Certified correlations of the spin-1 Heisenberg trimerized chain with biquadratic exchange

Each cell n ∈ ℤ has spins aₙ, bₙ and cₙ of length 1 (ħ = 1), and

H = Σₙ [aₙ·bₙ + bₙ·cₙ + 0.25 cₙ·aₙ₊₁ − 0.5 [(aₙ·bₙ)² + (bₙ·cₙ)²] − 0.125 (cₙ·aₙ₊₁)²].

Bound the mean of O = aₙ·cₙ, averaged over n, in every ground state, and then other correlations.

Bounds are rounded outwards (lower ones down, upper ones up). Widths come from the printed bounds.

The spectrum of O runs from −2 to 1. A matrix-product state of bond dimension χ = 48 has energy at most U = −6.2407 per cell. A ground state of H is a trial state for H + tΣₙO, so if that operator's energy is at least L(t), then t⟨O⟩ ≥ L(t) − U.

For t = 1, that operator is the sum of the translates of

K = 1.1 a₁·b₁ − 0.1 a₂·b₂ + b₁·c₁ + 0.25 c₁·a₂ − 0.3 (a₁·b₁)² − 0.2 (a₂·b₂)² − 0.5 (b₁·c₁)² − 0.125 (c₁·a₂)² + a₁·c₁.

The lowest sectors of K begin at −5.059 for total spin 0, −5.584 for 1 and −5.168 for 2. So ⟨O⟩ ≥ (−5.584 + 6.2407)/1 ≥ 0.656.

Averaged over translations, any state's density matrix on the consecutive sites a₁, b₁, c₁, a₂, b₂, c₂, a₃ (written a₁…a₃) has equal marginals on its first and last four spins. Minimizing the energy over all such matrices, at round values of t picked with hindsight from the optimization below, gives:

t | L(t) | ⟨O⟩
−5 | −11.187 | ≤ 0.990
−2 | −8.218 | ≤ 0.989
−1 | −7.243 | ≤ 1.003
0.2 | −6.1181 | ≥ 0.613
0.5 | −5.861 | ≥ 0.759
1 | −5.503 | ≥ 0.737

With t optimized for each side, and shown rounded, the interval closes as follows. Each row rests on separate certificates, which are not printed. At infinite t, H drops out, which leaves a bound on O alone, such as an end of its spectrum. Widths are fractions of the operator's spectral range.

best cluster tried of each length, by L(0) | L(0) | best t (lower, upper) | ⟨O⟩ | width | time
a₁…a₂ | −6.561 | 1.02, −∞ | 0.416 to 1 | 19% | 0.2 s
a₁…b₂ | −6.359 | 0.83, −16 | 0.697 to 1 | 10% | 0.09 s
a₁…c₂ | −6.359 | 0.8344, −16 | 0.698 to 1 | 10% | 0.2 s
a₁…a₃ | −6.299 | 0.6632, −2.7 | 0.771 to 0.988 | 7.2% | 1 s

Without any U, a₁…a₃ allows −2 to 1; with U = −4.49999 (χ = 1), −0.620 to 1; with U = −5.77 (χ = 2), 0.291 to 1; with U = −6.186 (χ = 4), 0.697 to 0.999; with U = −6.2326 (χ = 8), 0.759 to 0.990.

The same method bounds other means. The last two columns, from the density matrix that gives L(0) and from the trial state, are uncertified.

operator | spectral range | proved on a₁…a₃ | width | at L(0) | trial state
aₙ·bₙ | 3 | −1.663 to −1.251 | 14% | −1.479 | −1.456
cₙ·aₙ₊₁ | 3 | −1.236 to −0.784 | 15% | −1.039 | −0.929
(aₙ·bₙ)² | 3 | 2.522 to 3.227 | 24% | 2.890 | 2.844
(cₙ·aₙ₊₁)² | 3 | 1.874 to 2.498 | 21% | 2.210 | 2.027
aₙ·cₙ | 3 | 0.771 to 0.988 | 7.2% | 0.912 | 0.912
bₙ·aₙ₊₁ | 3 | 0.407 to 0.801 | 13% | 0.626 | 0.567
aₙ·aₙ₊₁ | 3 | −1.094 to −0.539 | 19% | −0.842 | −0.747
bₙ·bₙ₊₁ | 3 | −0.682 to −0.167 | 17% | −0.434 | −0.373
aₙ·bₙ₊₁ | 3 | 0.332 to 0.765 | 14% | 0.573 | 0.483

These averages over n have consequences. The spins aₙ and bₙ are entangled for at least some n, as −1.251 < −1, the limit for separable states.